Density-matrix conditions for the anion of aniline in the Pariser–Parr–Pople model

The neutral parent is C₆H₇N, with the SMILES Nc1ccccc1. Its seven heavy atoms, numbered in that order, have one π orbital each, and the seven bonds are 1–2–…–7 and 2–7. The Hamiltonian is H = −t Σ hᵢⱼ + Σ εᵢnᵢ + U Σ nᵢ↑nᵢ↓ + Σ Vᵢⱼ(nᵢ − zᵢ)(nⱼ − zⱼ), where hᵢⱼ = Σσ (c†ᵢσ cⱼσ + h.c.) hops along a bond. Here t = 2.4 eV and U = 11.26 eV. The site energy εᵢ is −10 eV on nitrogen 1, and 0 elsewhere. The core charge zᵢ is 2 on atom 1, and 1 elsewhere. The geometry is idealized as flat, with bonds of 1.4 Å, regular rings and radial bonds from the rings. The last sum has each pair of atoms once. At r Å apart, Vᵢⱼ is Ohno's form U/√(1 + (Ur/14.4)²) rounded to 0.01 eV, which at the shortest distances gives 7.59 eV at 1.40 Å, 5.25 eV at 2.425 Å and 4.68 eV at 2.80 Å.

We bound E₀, the lowest energy of this finite lattice model with nine π electrons and any spin, by minimizing ⟨H⟩ under conditions that every two-electron density matrix obeys. The dual solutions are verified in interval arithmetic.

Bounds are rounded outwards (lower ones down, upper ones up). Gaps, gains and their percentages come from the printed numbers.

The Hückel levels are −10.609, −4.654, −2.400, −2.161, 2.400, 2.554 and 4.870 eV, so nine free electrons leave an open shell, with one in the orbital at 2.400 eV. The best determinant found gives E₀ ≤ −11.552 eV and a Lanczos vector of spin 1/2 over 735 determinants gives E₀ ≤ −12.191 eV, a correlation energy of 0.639 eV.

Averaged over spin rotations and the symmetry (3↔7, 4↔6), the one- and two-electron density matrices have 365 distinct entries, which fix ⟨H⟩ and are tied by ⟨Σnᵢ⟩ = 9 and ⟨c†c(Σnᵢ − 9)⟩ = 0. Condition D asks for ⟨A†A⟩ ≥ 0 for every combination A of products cc, which gives blocks of 28 singlet and 21 triplet pairs. Alone, it lets all 36 electron pairs take the ground state of two electrons with the one-body terms divided by 8, after the products of charges are expanded. That energy is at least −6.6344 eV for a singlet and −6.6328 eV for a triplet, so E₀ ≥ 148.5 + 36×(−6.6344) = −90.3384 eV. This puts 4.68 electrons in one orbital.

Q does the same for c†c†, and G for c†c less a constant, with 49 charge and 49 spin operators. T1 and T2 ask for ⟨A†A + AA†⟩ ≥ 0 with A made of ccc or of c†cc, in which three-electron terms cancel; T2 has 343 spin-½ and 147 spin-3/2 operators. Symmetry splits the blocks further.

conditions | largest block | seconds | E₀ ≥ | gap/correlation energy
DQ | 18 | 0.2 | −16.500 | 674%
DG | 29 | 0.4 | −12.899 | 111%
DQG | 29 | 0.5 | −12.502 | 49%
DQG + T1 | 60 | 1.3 | −12.353 | 25%
DQG + T2 terms within a bond | 29 | 0.6 | −12.502 | 49%
DQG + T2 terms on any two atoms | 77 | 1 | −12.494 | 47%
DQG + T1 + T2 | 185 | 10 | −12.287 | 15%
DQG at Sᶻ = ½, without the spin average | 57 | 5.3 | −12.361 | 27%

The optima found violate the missing conditions by these lowest eigenvalues, for A with a unit vector of coefficients over distinct products of spin orbitals.

optimum | Q (singlet, triplet) | G (charge, spin) | T1 (spin ½, 3/2) | T2 (spin ½, 3/2)
D | −3.5, −3.5 | −16, −16 | −3.5, −3.5 | −16, −16
DQ | imposed | −1.1, −0.43 | −0.42, −0.30 | −1.2, −0.54
DG | −0.055, −0.035 | imposed | −0.048, −0.047 | −0.068, −0.046
DQG | imposed | imposed | −0.029, −0.012 | −0.025, −0.023
DQG + T1 | imposed | imposed | imposed | −0.0066, −0.0079

A most violated T2 operator at the DQG optimum has 0.3%, 44.5% and 55.2% of its weight on one, two and three atoms. Of the 0.215 eV that T1 and T2 gain together, T1 alone brings 69% and T2 within bonds 0%. Taking one block out of DQG lowers its unrounded bound (in eV) by 3.291 for G's charge block, 0.194 for G's spin block, 0.170 for Q's singlets, 0.169 for Q's triplets and 0.160 for D's singlets, and by under 0.001 for D's triplets. Some of the uncertified optimal moments compare with the symmetry-averaged trial state's as follows.

moment | DQ | DQG | all five | trial state
⟨n₁⟩ | 1.895 | 1.904 | 1.900 | 1.896
⟨n₂⟩ | 1.229 | 1.064 | 1.036 | 0.997
⟨n₃⟩ | 1.181 | 1.259 | 1.276 | 1.298
⟨n₄⟩ | 1.173 | 1.202 | 1.212 | 1.229
⟨n₅⟩ | 1.166 | 1.111 | 1.087 | 1.052
⟨n₁↑n₁↓⟩ | 0.895 | 0.904 | 0.901 | 0.897
⟨n₂↑n₂↓⟩ | 0.249 | 0.231 | 0.226 | 0.214
⟨n₃↑n₃↓⟩ | 0.197 | 0.325 | 0.349 | 0.370
⟨n₄↑n₄↓⟩ | 0.189 | 0.286 | 0.306 | 0.321
⟨n₅↑n₅↓⟩ | 0.183 | 0.245 | 0.245 | 0.233
⟨h₁₂⟩ | 0.527 | 0.595 | 0.614 | 0.639
⟨h₂₃⟩ | 0.495 | 1.149 | 1.184 | 1.231
⟨h₃₄⟩ | 0.463 | 0.910 | 0.865 | 0.791
⟨h₄₅⟩ | 0.468 | 1.200 | 1.238 | 1.289
⟨S₁·S₂⟩ | −0.003 | −0.025 | −0.029 | −0.034
⟨S₂·S₃⟩ | −0.054 | −0.205 | −0.196 | −0.197
⟨S₃·S₄⟩ | −0.049 | −0.116 | −0.079 | −0.040
⟨S₄·S₅⟩ | −0.050 | −0.222 | −0.215 | −0.220
natural occupation 4 | 1.406 | 1.934 | 1.943 | 1.951
natural occupation 5 | 1.008 | 0.830 | 0.895 | 1.000
natural occupation 6 | 0.992 | 0.262 | 0.183 | 0.055

As the electron number N varies, the first three rungs give these lower bounds.

N | best determinant | trial spin | E₀ ≤ | DQ | DG | DQG | last gap/correlation energy
6 | −20.632 | 0 | −21.746 | −27.697 | −22.109 | −21.981 | 21%
7 | −25.290 | 1/2 | −26.042 | −35.861 | −26.535 | −26.345 | 40%
8 | −23.049 | 0 | −23.847 | −30.912 | −24.098 | −23.987 | 18%
9 | −11.552 | 1/2 | −12.191 | −16.500 | −12.899 | −12.502 | 49%
10 | 6.593 | 1 | 6.077 | 3.574 | 5.269 | 5.800 | 54%